Which occupied and virtual blocks of T1 and T2 matter: 8 electrons in 7 orbitals of the molecule COC1=C(C)C1

The molecule C₅H₈O (SMILES COC1=C(C)C1, with its heavy atoms numbered from the left). Bond lengths in Å: C3–C4 1.30; C4–C6 1.52. We keep 8 electrons in 7 localized RHF/6-31G* orbitals, and freeze the other 38. Filled in the mean field: 1 = sp(O), 2 = σ(C4–C6), 3 = p(O), 4 = π(C3–C4). Empty: 5 = π*(C3–C4), 6 = σ*(C4–C6), 7 = outer sp(O). Outer orbitals lie beyond the valence shells.

H = Σ h_pq E_pq + ½ Σ (pq|rs)(E_pq E_rs − δ_qr E_ps), where E_pq = a_p†a_q + b_p†b_q, and a and b annihilate up and down electrons. Our bounds are for this finite model, defined by these rounded integrals, with h_pq = h_qp, (pq|rs) = (qp|rs) = (rs|pq) and all others zero. Repulsion integrals under 3 were replaced by their mean field. All energies are in millihartree.
h11 = −3800, h22 = −2854, h33 = −3497, h44 = −2664, h55 = −2449, h66 = −2036, h77 = −1918, h12 = −8, h16 = 16, h17 = 562, h26 = −141, h27 = −22, h34 = −95, h35 = 173, h45 = −122, h67 = 4
(11|11) = 884, (11|22) = 183, (11|33) = 692, (11|44) = 241, (11|55) = 294, (11|66) = 185, (11|77) = 722, (22|22) = 648, (22|33) = 199, (22|44) = 407, (22|55) = 393, (22|66) = 604, (22|77) = 177, (33|33) = 736, (33|44) = 264, (33|55) = 322, (33|66) = 200, (33|77) = 580, (44|44) = 473, (44|55) = 469, (44|66) = 414, (44|77) = 231, (55|55) = 499, (55|66) = 405, (55|77) = 272, (66|66) = 613, (66|77) = 179, (77|77) = 644
(13|13) = 82, (15|15) = 8, (17|17) = 161, (24|24) = 20, (25|25) = 16, (26|26) = 148, (34|34) = 7, (35|35) = 37, (37|37) = 24, (45|45) = 130, (46|46) = 14, (56|56) = 15, (57|57) = 3
(11|12) = −7, (11|16) = −6, (11|17) = −218, (11|26) = 5, (11|27) = 3, (11|34) = 11, (11|35) = −108, (11|45) = 58, (22|12) = 8, (22|17) = −7, (22|26) = 8, (22|34) = −16, (22|35) = 36, (22|45) = −68, (22|67) = 3, (33|12) = −3, (33|16) = −5, (33|17) = −160, (33|26) = 5, (33|27) = 4, (33|34) = 17, (33|35) = −106, (33|45) = 68, (44|12) = 6, (44|17) = −11, (44|26) = 63, (44|27) = 4, (44|35) = 41, (44|45) = −7, (55|12) = 6, (55|17) = −28, (55|26) = 67, (55|27) = 5, (55|34) = 4, (55|35) = 34, (55|45) = 16, (66|12) = 7, (66|17) = −7, (66|26) = 17, (66|34) = −17, (66|35) = 38, (66|45) = −78, (66|67) = 3, (77|12) = −6, (77|16) = −5, (77|17) = −145, (77|26) = 6, (77|34) = 10, (77|35) = −83, (77|45) = 50
(13|15) = −24, (13|37) = −13, (13|57) = 8, (15|37) = 5, (17|27) = −3, (17|35) = 42, (17|45) = −8, (23|24) = −3, (23|25) = 3, (23|56) = 3, (24|25) = −16, (24|46) = 13, (24|56) = −14, (25|46) = −12, (25|56) = 14, (26|34) = −9, (26|35) = 11, (26|45) = −52, (27|45) = 3, (34|45) = 26, (35|45) = −6, (36|56) = 3, (37|57) = −6, (46|56) = −14

We want the energy E of the lowest singlet to within 0.4, using only some blocks of the three-index conditions. A block takes each factor from one class of the mean field's orbitals: occupied (o), {1,2,3,4}; virtual (v), {5,6,7}. The variational 2-RDM (two-electron reduced density matrix) lower bound, or bootstrap, is a semidefinite program. Its unknowns are the one- and two-body moments (expectation values), and it minimizes ⟨H⟩ under conditions that the true state meets. The moments that it finds, the minimizer, need not be those of any state. They can be taken real, and averaged over spin rotations and the changes of orbitals' signs that leave H unchanged. We start with the sum rules ⟨N⟩ = 8, ⟨E_pq N⟩ = 8⟨E_pq⟩ and ⟨S²⟩ = 0, and with ⟨O†O⟩ ≥ 0 for every O that removes two electrons (the P condition), adds two (Q) or moves one (G). At each step we try further conditions, shortlist them, and from that list keep the cheapest that meets the target, or else the cheapest that gains at least three quarters as much as the best. A new block can be a matrix of its own, or share one with other blocks, which adds the entries between them. If it joins the last matrix that we kept, we count only the rise in cost.

For orbital 1, say, α1 = a1†a1, β1 = b1†b1, α1′ = 1 − α1, n1 = E11, m1 = 2 − n1, S1 is its spin, and z1 and d1 project on zero and double occupation. A configuration lists the number of electrons in each orbital. The upper bound comes from a truncated configuration-interaction (CI) trial state, here multireference CISD (up to two electrons moved from 2222000, 2220200 or 2022020), at −15214.045. Its main configurations, with their weights rounded down, are 2222000 95.9%, 2220200 2.4%, 2022020 0.71%, 2121110 0.29%, 0222002 0.24%, 1212101 0.09%. We build several such states with the help of full CI, which is affordable here, and pick one with a small error. Full CI also guides the search, by showing how much is left to gain. Numbers are computed in floating point unless they are called proved. Proved bounds are rounded outwards. Unproved energies and gains can be off by 1 in their last digit, as we round them so that they add up. Working uses the printed numbers, an expectation value given without working uses the unrounded moments, and a 0 may be a small number rounded.

Step 1. P, Q and G give −15216.345, which leaves a gap of 2.300. We show a few of the moments, rounded, in units of 10⁻⁴. We mostly pick ones that differ a lot from the trial state's, or that a test below depends on.
moment | meaning | trial state | minimizer
m1n7 | holes in sp(O) times electrons in outer sp(O) | 111 | 118
m2n6 | holes in σ(C4–C6) times electrons in σ*(C4–C6) | 329 | 368
m3n7 | holes in p(O) times electrons in outer sp(O) | 12 | 26
m4n6 | holes in π(C3–C4) times electrons in σ*(C4–C6) | 42 | 109
n5n6 | electrons in π*(C3–C4) times electrons in σ*(C4–C6) | 42 | 112
E54² | a pair from π(C3–C4) to π*(C3–C4) | −3107 | −3178
E62² | a pair from σ(C4–C6) to σ*(C4–C6) | −1715 | −1797
Against the trial state, the minimizer changes the terms of H that move no electrons by +3.03. Among the others, it saves most on moving a pair from σ(C4–C6) to σ*(C4–C6) (−1.21), then a pair from π(C3–C4) to π*(C3–C4) (−0.93), then two electrons from σ(C4–C6) and π(C3–C4) to π*(C3–C4) and σ*(C4–C6) (−0.93).
With K = n5 + n6 + n7 electrons excited, ⟨K(K − 1)⟩/⟨K⟩ would be 1 for double excitations alone. It is 1.04 in the trial state and 1.35 in the minimizer, whose excitations come in larger bunches.

To find the numbered tests, we scan thousands of simple three-index inequalities at the minimizer, and pick a few that it breaks, favouring short ones with a large estimated gain.

Erdahl's T1 condition is ⟨O†O + OO†⟩ ≥ 0 for any sum O of products of three annihilators. The three-body terms cancel.
(1) This tests the spins and occupations of sp(O), p(O) and outer sp(O) with the T1 operators u = a1a3b7 and v = b1a3a7, writing (u,v) for ⟨u†v + vu†⟩.
(u,u) = ⟨α1α3β7 + α1′α3′β7′⟩ = ⟨½ n7 + ¼ m1m3 − ¼ m1n7 − ¼ m3n7 + ⅓ S1·S3 − ⅓ S1·S7 − ⅓ S3·S7⟩ = ½(64) + ¼(13) − ¼(118) − ¼(26) + ⅓(−4) − ⅓(−8) − ⅓(4) = −0.75, which is already impossible
(v,v) = ⟨β1α3α7 + β1′α3′α7′⟩ = ⟨½ n7 + ¼ m1m3 − ¼ m1n7 − ¼ m3n7 − ⅓ S1·S3 − ⅓ S1·S7 + ⅓ S3·S7⟩ = ½(64) + ¼(13) − ¼(118) − ¼(26) − ⅓(−4) − ⅓(−8) + ⅓(4) ≈ 4.6
(u,v) = ⟨−a1†b7†b1a7⟩ = ⟨⅔ S1·S7⟩ = ⅔(−8) ≈ −5.3
For O = u + v, (O,O) = −0.75 + 4.6 + 2(−5.3) = −6.75, which is impossible. The trial state gives 0.2.

T2 is like T1, but for products of a creator followed by two annihilators.
(2) This tests the amplitude for moving two electrons from σ(C4–C6) and π*(C3–C4) to π(C3–C4) and σ*(C4–C6) with the T2 operators u = a5†a2a6, v = b6†b4a6 and w = b4†a2b2.
(u,u) = ⟨α2α5′α6 + α2′α5α6′⟩ = ⟨½ n6 + ¼ m2n5 − ¼ m2n6 − ¼ n5n6 − ⅓ S2·S5 + ⅓ S2·S6 − ⅓ S5·S6⟩ = ½(198) + ¼(92) − ¼(368) − ¼(112) − ⅓(8) + ⅓(−17) − ⅓(−15) ≈ −1.3, which is already impossible
(v,v) = ⟨β4α6β6′ + β4′α6′β6⟩ = ⟨½ n6 − d6 − ⅔ S4·S6⟩ = ½(198) − 88 − ⅔(14) ≈ 1.7
(w,w) = ⟨α2β2β4′ + α2′β2′β4⟩ = ⟨½ m4 + z2 − ½ m2m4⟩ = ½(557) + 84 − ½(85) = 320
(u,v) = ⟨a2†b6†b4a5⟩ = ⟨⅙ E24E65 + ⅓ E64E25⟩ = ⅙(20) + ⅓(20) = 10
(u,w) = ⟨a6†b4†b2a5⟩ = ⟨⅓ E42E65 + ⅙ E62E45⟩ = ⅓(292) + ⅙(−252) ≈ 55
(v,w) = 0
For O = 7u − 4v − w, (O,O) = 49(−1.3) + 16(1.7) + 320 − 56(10) − 14(55) + 8(0) = −1046.5, which is impossible. The trial state gives 126.

A condition's cost is its number of Lagrange multipliers: one for an equation or inequality, and r(r + 1)/2 for each spin block with r rows, which makes 3724 for P, Q and G. Its least eigenvalue is that of its matrix at the current minimizer, in the moments' units, with a row for each distinct product of operators. Its gain is the rise in the bound when we add it and solve again.
condition | cost | least eigenvalue | gain
T1 on ooo | 220 | 9616 | 0.000
T1 on oov | 1347 | −19 | 1.134
T1 on ovv | 744 | −15 | 0.451
T1 on vvv | 37 | 9610 | 0.000
T2 on o†oo | 2380 | −0.86 | 0.001
T2 on o†ov | 5832 | −22 | 1.023
T2 on o†vv | 744 | 9596 | 0.000
T2 on v†oo | 1347 | 9596 | 0.000
T2 on v†ov | 3294 | −23 | 0.852
T2 on v†vv | 423 | −0.23 | 0.000
We keep T1 on oov, and the gap falls to 1.166.

Step 2.
moment | meaning | trial state | minimizer
m2m4 | holes in σ(C4–C6) times holes in π(C3–C4) | 40 | 72
m2n5 | holes in σ(C4–C6) times electrons in π*(C3–C4) | 45 | 76
m2n7 | holes in σ(C4–C6) times electrons in outer sp(O) | 1 | 74
n6n7 | electrons in σ*(C4–C6) times electrons in outer sp(O) | 1 | 77
E52E64 | electrons from σ(C4–C6) to π*(C3–C4) and from π(C3–C4) to σ*(C4–C6) | −15 | 109
⟨K(K − 1)⟩/⟨K⟩ is 1.36, against 1.04 in the trial state.

(3) This tests the amplitude for moving a pair from σ(C4–C6) to π(C3–C4) with the T2 operators u = b4†a2a6 and v = b2†a4a6.
(u,u) = ⟨α2β4′α6 + α2′β4α6′⟩ = ⟨½ m2 − ¼ m2m4 − ¼ m2n6 + ¼ m4n6 + ⅓ S2·S4 + ⅓ S2·S6 + ⅓ S4·S6⟩ = ½(184) − ¼(72) − ¼(339) + ¼(68) + ⅓(−20) + ⅓(−18) + ⅓(8) = −3.75, which is already impossible
(v,v) = ⟨β2′α4α6 + β2α4′α6′⟩ = ⟨½ m4 − ¼ m2m4 + ¼ m2n6 − ¼ m4n6 + ⅓ S2·S4 + ⅓ S2·S6 + ⅓ S4·S6⟩ = ½(556) − ¼(72) + ¼(339) − ¼(68) + ⅓(−20) + ⅓(−18) + ⅓(8) ≈ 318
(u,v) = ⟨−a4†b4†b2a2⟩ = ⟨−½ E42²⟩ = −½(35) = −17.5
For O = 17u + v, (O,O) = 289(−3.75) + 318 + 34(−17.5) ≈ −1361, which is impossible. The trial state gives 40.

(4) This tests the spins and occupations of σ(C4–C6), π*(C3–C4) and σ*(C4–C6) with the T1 operators u = a2b5a6 and v = b2a5a6.
(u,u) = ⟨α2β5α6 + α2′β5′α6′⟩ = ⟨½ m2 − ¼ m2n5 − ¼ m2n6 + ¼ n5n6 − ⅓ S2·S5 + ⅓ S2·S6 − ⅓ S5·S6⟩ = ½(184) − ¼(76) − ¼(339) + ¼(71) − ⅓(14) + ⅓(−18) − ⅓(−17) = 1
(v,v) = ⟨β2α5α6 + β2′α5′α6′⟩ = ⟨½ m2 − ¼ m2n5 − ¼ m2n6 + ¼ n5n6 − ⅓ S2·S5 − ⅓ S2·S6 + ⅓ S5·S6⟩ = ½(184) − ¼(76) − ¼(339) + ¼(71) − ⅓(14) − ⅓(−18) + ⅓(−17) ≈ 1.7
(u,v) = ⟨−a2†b5†b2a5⟩ = ⟨⅔ S2·S5⟩ = ⅔(14) ≈ 9.3
For O = u − v, (O,O) = 1 + 1.7 − 2(9.3) = −15.9, which is impossible. The trial state gives 0.5.

From here on we list a block on its own only if its least eigenvalue is negative, and among the six lowest for single blocks. We try only a few shared matrices: up to five that add a block to the last matrix that we kept and, from step 3, up to two that pair new blocks of the other type, T1 or T2. Where there are more to choose from, we compare their least eigenvalues, and favour low ones. We solve with 12 conditions, and list 6.
condition | cost | least eigenvalue | gain
T1 on ovv | 744 | −10 | 0.219
T2 on o†ov | 5832 | −11 | 0.317
T2 on v†ov | 3294 | −10 | 0.177
T1 on oov and ooo in one matrix | 1252 | −0.20 | 0.014
T1 on oov and ovv in one matrix | 2688 | −11 | 0.331
T1 on oov and vvv in one matrix | 439 | −3.3 | 0.080
We keep T1 on oov and ovv in one matrix, and the gap falls to 0.835.

Step 3.
moment | meaning | trial state | minimizer
m1n6 | holes in sp(O) times electrons in σ*(C4–C6) | 1 | 97
n5n7 | electrons in π*(C3–C4) times electrons in outer sp(O) | 13 | 36
n6n7 | electrons in σ*(C4–C6) times electrons in outer sp(O) | 1 | 98
S1·S5 | spin correlation of sp(O) and π*(C3–C4) | 1 | 3
E62E54 | electrons from σ(C4–C6) to σ*(C4–C6) and from π(C3–C4) to π*(C3–C4) | 940 | 1005
⟨K(K − 1)⟩/⟨K⟩ is 1.36, against 1.04 in the trial state.

(5) This tests the amplitude for moving two electrons from p(O) and π*(C3–C4) to sp(O) and outer sp(O) with the T2 operators u = a5†a1a7, v = b5†b1a7 and w = b7†b3a7.
(u,u) = ⟨α1α5′α7 + α1′α5α7′⟩ = ⟨½ n7 + ¼ m1n5 − ¼ m1n7 − ¼ n5n7 − ⅓ S1·S5 + ⅓ S1·S7 − ⅓ S5·S7⟩ = 0
(v,v) = ⟨β1β5′α7 + β1′β5α7′⟩ = ⟨½ n7 + ¼ m1n5 − ¼ m1n7 − ¼ n5n7 − ⅓ S1·S5 − ⅓ S1·S7 + ⅓ S5·S7⟩ = 4
(w,w) = ⟨β3α7β7′ + β3′α7′β7⟩ = ⟨½ n7 − d7 − ⅔ S3·S7⟩ = 5
(u,v) = ⟨a1†b5†b1a5⟩ = ⟨−⅔ S1·S5⟩ = −2
(u,w) = ⟨a1†b7†b3a5⟩ = ⟨⅙ E13E75 + ⅓ E73E15⟩ = −2
(v,w) = ⟨−b1†b7†b5b3⟩ = ⟨−⅙ E13E75 + ⅙ E73E15⟩ = 0
For O = 4u + v + w, (O,O) = 16(0) + 4 + 5 + 8(−2) + 8(−2) + 2(0) = −23, which is impossible. The trial state gives 4.5.

(6) This tests the amplitude for moving a pair from σ(C4–C6) to σ*(C4–C6) with the T1 operators u = a1a6b6 and v = a1a2b2.
(u,u) = ⟨α1α6β6 + α1′α6′β6′⟩ = ⟨½ m1 + d6 − ½ m1n6⟩ = ½(63) + 76 − ½(97) = 59
(v,v) = ⟨α1α2β2 + α1′α2′β2′⟩ = ⟨1 − ½ m1 − m2 + z2 + ½ m1m2⟩ = 10000 − ½(63) − 184 + 75 + ½(93) = 9906
(u,v) = ⟨a6†b6†b2a2⟩ = ⟨½ E62²⟩ = ½(−1713) = −856.5
For O = 11u + v, (O,O) = 121(59) + 9906 + 22(−856.5) = −1798, which is impossible. The trial state gives 3700.

We solve with 12 conditions, and list 6.
condition | cost | least eigenvalue | gain
T2 on o†ov | 5832 | −3.1 | 0.130
T2 on v†ov | 3294 | −1.9 | 0.096
T1 on oov, ovv and ooo in one matrix | 2020 | −17 | 0.280
T1 on oov, ovv and vvv in one matrix | 739 | −16 | 0.049
T2 on o†vv and v†ov in one matrix | 7062 | −24 | 0.178
T2 on o†ov and v†oo in one matrix | 12651 | −21 | 0.341
We keep T1 on oov, ovv and ooo in one matrix, and the gap falls to 0.555.

Step 4. The unit is now 10⁻⁵.
moment | meaning | trial state | minimizer
d7 | outer sp(O) doubly occupied | 257 | 267
m1m2 | holes in sp(O) times holes in σ(C4–C6) | 9 | 598
m2n7 | holes in σ(C4–C6) times electrons in outer sp(O) | 10 | 623
S1·S7 | spin correlation of sp(O) and outer sp(O) | −76 | −85
E62E54 | electrons from σ(C4–C6) to σ*(C4–C6) and from π(C3–C4) to π*(C3–C4) | 9396 | 9853
Against the trial state, the minimizer changes the terms of H that move no electrons by +1.27. Among the others, it saves most on moving two electrons from σ(C4–C6) and π(C3–C4) to π*(C3–C4) and σ*(C4–C6) (−0.46), then two electrons from sp(O) and p(O) to π*(C3–C4) and outer sp(O) (−0.22), then a pair from sp(O) to outer sp(O) (−0.21).
⟨K(K − 1)⟩/⟨K⟩ is 1.27, against 1.04 in the trial state.

(7) This tests the spins and occupations of sp(O), π*(C3–C4) and outer sp(O) with the T2 operators u = b1†a1b5, v = b7†b5a7 and w = b1†a3b7.
(u,u) = ⟨α1β1′β5 + α1′β1β5′⟩ = ⟨½ m1 − z1 − ⅔ S1·S5⟩ = ½(631) − 258 − ⅔(10) ≈ 51
(v,v) = ⟨β5α7β7′ + β5′α7′β7⟩ = ⟨½ n7 − d7 − ⅔ S5·S7⟩ = ½(647) − 267 − ⅔(−5) ≈ 60
(w,w) = ⟨β1′α3β7 + β1α3′β7′⟩ = ⟨½ m3 − ¼ m1m3 + ¼ m1n7 − ¼ m3n7 + ⅓ S1·S3 − ⅓ S1·S7 − ⅓ S3·S7⟩ = ½(329) − ¼(116) + ¼(1147) − ¼(147) + ⅓(−12) − ⅓(−85) − ⅓(10) = 406.5
(u,v) = ⟨a1†b7†b1a7⟩ = ⟨−⅔ S1·S7⟩ = −⅔(−85) ≈ 57
(u,w) = ⟨a3†b7†b5a1⟩ = ⟨⅓ E31E75 + ⅙ E71E35⟩ = ⅓(−300) + ⅙(498) = −17
(v,w) = 0
For O = 20u − 18v + w, (O,O) = 400(51) + 324(60) + 406.5 − 720(57) + 40(−17) − 36(0) = −1473.5, which is impossible. The trial state gives 660.

We solve with 10 conditions, and list 5.
condition | cost | least eigenvalue | gain
T2 on o†ov | 5832 | −11 | 0.015
T2 on v†ov | 3294 | −6.1 | 0.024
T1 on oov, ovv, ooo and vvv in one matrix | 903 | −4.9 | 0.012
T2 on o†ov and v†oo in one matrix | 12651 | −103 | 0.103
T2 on o†vv and v†ov in one matrix | 7062 | −87 | 0.052
The last addition has cut the gain of T2 on o†ov from 0.130 to 0.015. We keep T2 on o†ov and v†oo in one matrix, and the gap falls to 0.452.

Step 5.
moment | meaning | trial state | minimizer
m1n7 | holes in sp(O) times electrons in outer sp(O) | 1111 | 1144
m2n7 | holes in σ(C4–C6) times electrons in outer sp(O) | 10 | 74
n5n7 | electrons in π*(C3–C4) times electrons in outer sp(O) | 133 | 229
E71² | a pair from sp(O) to outer sp(O) | −9989 | −10113
E62E54 | electrons from σ(C4–C6) to σ*(C4–C6) and from π(C3–C4) to π*(C3–C4) | 9396 | 9754

(8) This tests the amplitude for moving two electrons from p(O) and π*(C3–C4) to sp(O) and outer sp(O) with the T2 operators u = a5†a1a7, v = b1†a1b3 and w = b5†a1b7.
(u,u) = ⟨α1α5′α7 + α1′α5α7′⟩ = ⟨½ n7 + ¼ m1n5 − ¼ m1n7 − ¼ n5n7 − ⅓ S1·S5 + ⅓ S1·S7 − ⅓ S5·S7⟩ = ½(643) + ¼(219) − ¼(1144) − ¼(229) − ⅓(11) + ⅓(−85) − ⅓(−9) = 4
(v,v) = ⟨α1β1′β3 + α1′β1β3′⟩ = ⟨½ m1 − z1 − ⅔ S1·S3⟩ = ½(631) − 258 − ⅔(−10) ≈ 64
(w,w) = ⟨α1β5′β7 + α1′β5β7′⟩ = ⟨½ n7 + ¼ m1n5 − ¼ m1n7 − ¼ n5n7 + ⅓ S1·S5 − ⅓ S1·S7 − ⅓ S5·S7⟩ = ½(643) + ¼(219) − ¼(1144) − ¼(229) + ⅓(11) − ⅓(−85) − ⅓(−9) = 68
(u,v) = ⟨a7†b1†b3a5⟩ = ⟨⅓ E13E75 + ⅙ E73E15⟩ = ⅓(−39) + ⅙(−28) ≈ −17.7
(u,w) = ⟨a5†b7†b5a7⟩ = ⟨−⅔ S5·S7⟩ = −⅔(−9) = 6
(v,w) = ⟨b1†b7†b5b3⟩ = ⟨⅙ E13E75 − ⅙ E73E15⟩ = ⅙(−39) − ⅙(−28) ≈ −1.8
For O = 11u + 3v − w, (O,O) = 121(4) + 9(64) + 68 + 66(−17.7) − 22(6) − 6(−1.8) ≈ −161, which is impossible. The trial state gives 208.

We solve with 9 conditions, and list 5.
condition | cost | least eigenvalue | gain
T2 on v†ov | 3294 | −2.6 | 0.005
T2 on o†ov, v†oo and o†oo in one matrix | 13180 | −17 | 0.065
T2 on o†ov, v†oo and o†vv in one matrix | 6720 | −7.0 | 0.025
T2 on o†ov, v†oo and v†ov in one matrix | 16038 | −19 | 0.072
T2 on o†ov, v†oo and v†vv in one matrix | 4905 | −13 | 0.063
We keep T2 on o†ov, v†oo and v†vv in one matrix, and the gap falls to 0.389.

T2′ extends T2 by letting each of its two squares add its own single annihilators, on any of the same orbitals, to O.
These five additions cost 23611, and meet the target. Leaving out each matrix in turn would lose 0.201 and 0.166. For comparison, P, Q and G would leave 0.543 with all of T1 at a cost of 6958, or 0.198 with all of T2′ at a cost of 74781.

For the conditions that we kept, the Lagrange multipliers write H as a constant plus terms with nonnegative expectation values (a sum-of-squares certificate, too long to print). Rounding them and the trial state, checking in exact arithmetic and rounding the result outwards proves −15214.434 ≤ E ≤ −15214.045.
Evaluating the certificate in the trial state shows where the remaining gap is, rounded so as to add up: 0.013 in P, 0.049 in Q, 0.205 in G, 0.074 in T1 on oov, ovv and ooo in one matrix and 0.048 in T2 on o†ov, v†oo and v†vv in one matrix. Full CI gives −15214.204, so 0.159 of the gap is the trial state's own error.